A one-dimensional cluster A₂BC with contact forces

The real line holds two bosons A of mass 5, one particle B of mass 4 and one particle C of mass 5. H = Σpᵢ²/2mᵢ + Σgᵢⱼδ(xᵢ − xⱼ) over six pairs (ħ = 1), where g(AA) = −1, g(AB) = −3, g(AC) = −1 and g(BC) = −1. Is A₂BC stable, and where is the bottom E of its spectrum?

Decimal bounds, including those on the margin of stability, are rounded outwards (lower ones down, upper ones up). Percentages come from the printed bounds.

A pair of reduced mass μ has the cusp exp(−κ|x|), with κ = −μg: κ(AA) = 1 × 5/2 = 5/2, κ(AB) = 3 × 20/9 = 20/3, κ(AC) = 1 × 5/2 = 5/2 and κ(BC) = 1 × 20/9 = 20/9. So A₂ is bound at −½ × 5/2 × 1 = −5/4, AB is bound at −½ × 20/3 × 3 = −10, AC is bound at −½ × 5/2 × 1 = −5/4 and BC is bound at −½ × 20/9 × 1 = −10/9.

Hall–Post: the internal kinetic energy is the sum of the pairs' relative ones with weights (mᵢ + mⱼ)/19, and each weight divides that pair's energy. That gives E ≥ −(5/4)/(10/19) − 2 × 10/(9/19) − 2 × (5/4)/(10/19) − (10/9)/(9/19) = −33497/648 ≥ −51.6930.

Barta: E is at least the least Hψ/ψ of any positive ψ. The product ψ of the six cusps cancels every δ, and decays in each gap at the rate a = Σκ of the pairs spanning it. With vᵢ = −∂ᵢ ln ψ/mᵢ, the six orderings up to reflection have
ordering | a | v | Hψ/ψ = −Σ½mv² | probability, rounded to sum to 1
AABC | 35/3, 55/3, 65/9 | −7/3, −4/3, 25/9, 13/9 | −245/18 − 40/9 − 1250/81 − 845/162 = −1045/27 | 0.1922
AACB | 35/3, 55/3, 140/9 | −7/3, −4/3, 5/9, 35/9 | −245/18 − 40/9 − 125/162 − 2450/81 = −1325/27 | 0.0892
ABAC | 35/3, 125/9, 65/9 | −7/3, −5/9, 4/3, 13/9 | −245/18 − 50/81 − 40/9 − 845/162 = −215/9 | 0.2536
ABCA | 35/3, 125/9, 35/3 | −7/3, −5/9, 4/9, 7/3 | −245/18 − 50/81 − 40/81 − 245/18 = −85/3 | 0.1570
ACAB | 35/3, 125/9, 140/9 | −7/3, −4/9, −1/3, 35/9 | −245/18 − 40/81 − 5/18 − 2450/81 = −1205/27 | 0.1178
BAAC | 140/9, 125/9, 65/9 | −35/9, 1/3, 4/3, 13/9 | −2450/81 − 5/18 − 40/9 − 845/162 = −1085/27 | 0.1902
The least value, in AACB, proves E ≥ −1325/27 ≥ −49.0741. The probabilities go as 1/Πa, and averaging with their unrounded values gives E ≤ −35.2226.

The v need not be a gradient. Squaring ∂ᵢ + mᵢvᵢ proves E ≥ −max Σ½mv² whenever the separation speeds of two neighbours, before and after their exchange, add up to at least −2g: 2 for AA, 6 for AB, 2 for AC and 2 for BC. The optimum rounds to this, with v reversed and negated in mirror images.
ordering | v | Σ½mv²
AABC | −2.29, −1.29, 2.41, 1.67 | 35.85895
AACB | −2.08, −1.08, 0.54, 3.28 | 35.9778
ABAC | −2.87, −0.67, 1.63, 1.78 | 36.0533
ABCA | −2.79, −0.38, 0.62, 2.47 | 35.9623
ACAB | −2.13, −0.51, −0.13, 3.46 | 35.97795
BAAC | −3.63, 0.17, 1.17, 1.55 | 35.85455
In ABAC, for instance, AB has 2.2 + 3.8 = 6 with BAAC, BA has 2.3 + 3.7 = 6 with AABC and AC has 0.15 + 1.85 = 2 with ABCA. Hence E ≥ −36.0533.

For an upper bound, let the rate in a gap depend freely on the two groups that it separates: a = 12.3 for A–ABC, 14.6 for B–A₂C, 8.1 for C–A₂B, 18 for A₂–BC and 14.7 for AB–AC.
ordering | probability | v | Σ½mv² | contacts Σga
AABC | 0.1888 | −2.46, −1.14, 2.475, 1.62 | 37.19 | −12.3 − 54 − 8.1 = −74.4
AACB | 0.1047 | −2.46, −1.14, 0.68, 3.65 | 46.18 | −12.3 − 18 − 14.6 = −44.9
ABAC | 0.2312 | −2.46, −0.6, 1.32, 1.62 | 26.77 | −36.9 − 44.1 − 8.1 = −89.1
ABCA | 0.1522 | −2.46, −0.6, 0.48, 2.46 | 31.55 | −36.9 − 14.7 − 12.3 = −63.9
ACAB | 0.1283 | −2.46, −0.48, 0.02, 3.65 | 42.35 | −12.3 − 14.7 − 43.8 = −70.8
BAAC | 0.1948 | −3.65, −0.02, 1.32, 1.62 | 37.56 | −43.8 − 14.7 − 8.1 = −66.6
The unrounded entries give E ≤ −35.5306, and sums of 3, 8 and 24 such functions, with identical particles told apart and then symmetrized, give −35.5998, −35.6602 and −35.6822 (1.1 s).

Against E ≤ −35.6822, relative gaps are 45% for Hall–Post, 38% for Barta and 0.73% for the unrounded v, whose bound is −35.9436 (10 ms). Uncertified, the optimum's multipliers (and the trial state) give probability 0.201 (0.222) to ABAC, 0.198 (0.194) to BAAC and 0.190 (0.190) to AABC, the trial state's three likeliest orderings, while ⟨δ⟩ is 6.15 (6.37) for AA, 8.31 (8.18) for AB, 5.24 (5.30) for AC and 5.41 (5.31) for BC.

The same bound on the fragments gives thresholds of at least −26.4500 for C + A₂B, at least −14.5812 for A + ABC, −45/4 for AB + AC, −5 for B + A₂C and −85/36 for A₂ + BC. So A₂BC is stable, by at least 9.2322, or about 26% of |E|.